An image state outside a dielectric in a pressing field

The image charge is 0.5, and its plane lies β = 1 behind the wall, so v = 0.125/(z + 1). In atomic units H = −½ d²/dz² + V on the continuum z > 0, with a hard wall at 0 and V = −v + 0.01z. Enclose E, the third level.

Bounds are rounded outwards (lower ones down, upper ones up), and coefficients so as to lower each tangent and raise the parabola. Gaps and percentages come from the printed numbers.

Near 0, v ≈ 0.125 − 0.125z, and far out v ≈ 0.125/z − 0.125/z². Since V ≥ −0.125/z, the Coulomb level with two nodes, n = 3, gives E ≥ −0.125²/(2·3²) = −1/1152. V is convex in 1/z, so it lies above its tangent at z = 9.5, 0.1888 − 1.005/z. Hence E ≥ 0.1888 − 1.005²/(2·3²) ≥ 0.1326. V is concave in z², so it lies below the parabola 0.0578 + 0.000377z² that touches at z = 14. Its frequency is ω = √0.000754, so E ≤ 0.0578 + 5.5ω ≤ 0.2089.

Some values, each from the unrounded v:
z | z·v | V | tangent | parabola
0.4 | 0.0357 | −0.0853 | −2.32 | 0.0579
1 | 0.0625 | −0.0525 | −0.816 | 0.0582
3 | 0.0938 | −0.00125 | −0.146 | 0.0612
7 | 0.109 | 0.0544 | 0.0452 | 0.0763
10 | 0.114 | 0.0886 | 0.0883 | 0.0955
20 | 0.119 | 0.194 | 0.139 | 0.209
30 | 0.121 | 0.296 | 0.155 | 0.397
70 | 0.123 | 0.698 | 0.174 | 1.91

Temple's E ≥ ⟨H⟩ − variance/(ρ − ⟨H⟩) needs a floor ρ under all but three levels. The tangent at z = 12, with n = 4, gives 0.2392 − 1.547²/(2·4²) ≥ 0.1644, which is below E. Counting nodes in a staircase below V gives ρ = 0.237.

Lehmann's and Ritz's bounds from z (1 + αz)exp(−αz), with a geometric sequence of α chosen afresh in each row. The moments (uncertified) are Ritz's, and the variance is that of the mixture with the highest Temple bound. Gaps are relative to the last ⟨v⟩.
functions | first α | ratio | ⟨z⟩ | ⟨v⟩ | variance | lower | upper | gap/⟨v⟩ | seconds, given the α
3 | 0.28 | 1.2 | 14.6 | 0.0146 | 0.0020 | 0.146 | 0.206 | 4.7 | 0.02
4 | 0.3 | 1.2 | 16.0 | 0.0114 | 7.3e-4 | 0.180 | 0.201 | 1.7 | 0.02
5 | 0.4 | 1.2 | 12.6 | 0.0138 | 5.1e-4 | 0.182 | 0.193 | 0.87 | 0.02
7 | 0.3 | 1.2 | 13.4 | 0.0126 | 5.3e-5 | 0.19024 | 0.19110 | 0.068 | 0.02
10 | 0.2 | 1.2 | 13.2 | 0.0127 | 1.5e-5 | 0.19070 | 0.19082 | 0.0094 | 0.03
14 | 0.3 | 1.2 | 13.2 | 0.0127 | 1.5e-6 | 0.190765 | 0.190784 | 0.0015 | 0.04
19 | 0.2 | 1.2 | 13.2 | 0.0127 | 6.0e-8 | 0.1907810 | 0.1907823 | 1.0e-4 | 0.06

So 0.1907810 ≤ E ≤ 0.1907823. Half of the variance comes from z < 11 with three functions, and from z < 17 with 19. Relative to ⟨v⟩, the earlier lower bounds fall short of the best upper one by 1510% (Coulomb) and 458% (tangent).

Some low levels:
level | tangent | parabola | lower | upper
1 | 0.04621 | 0.07298 | 0.063361 | 0.063362
2 | 0.0951 | 0.1498 | 0.134988 | 0.134989
3 | 0.1326 | 0.2089 | 0.190781 | 0.190783
4 | 0.1644 | 0.2602 | 0.23911 | 0.23922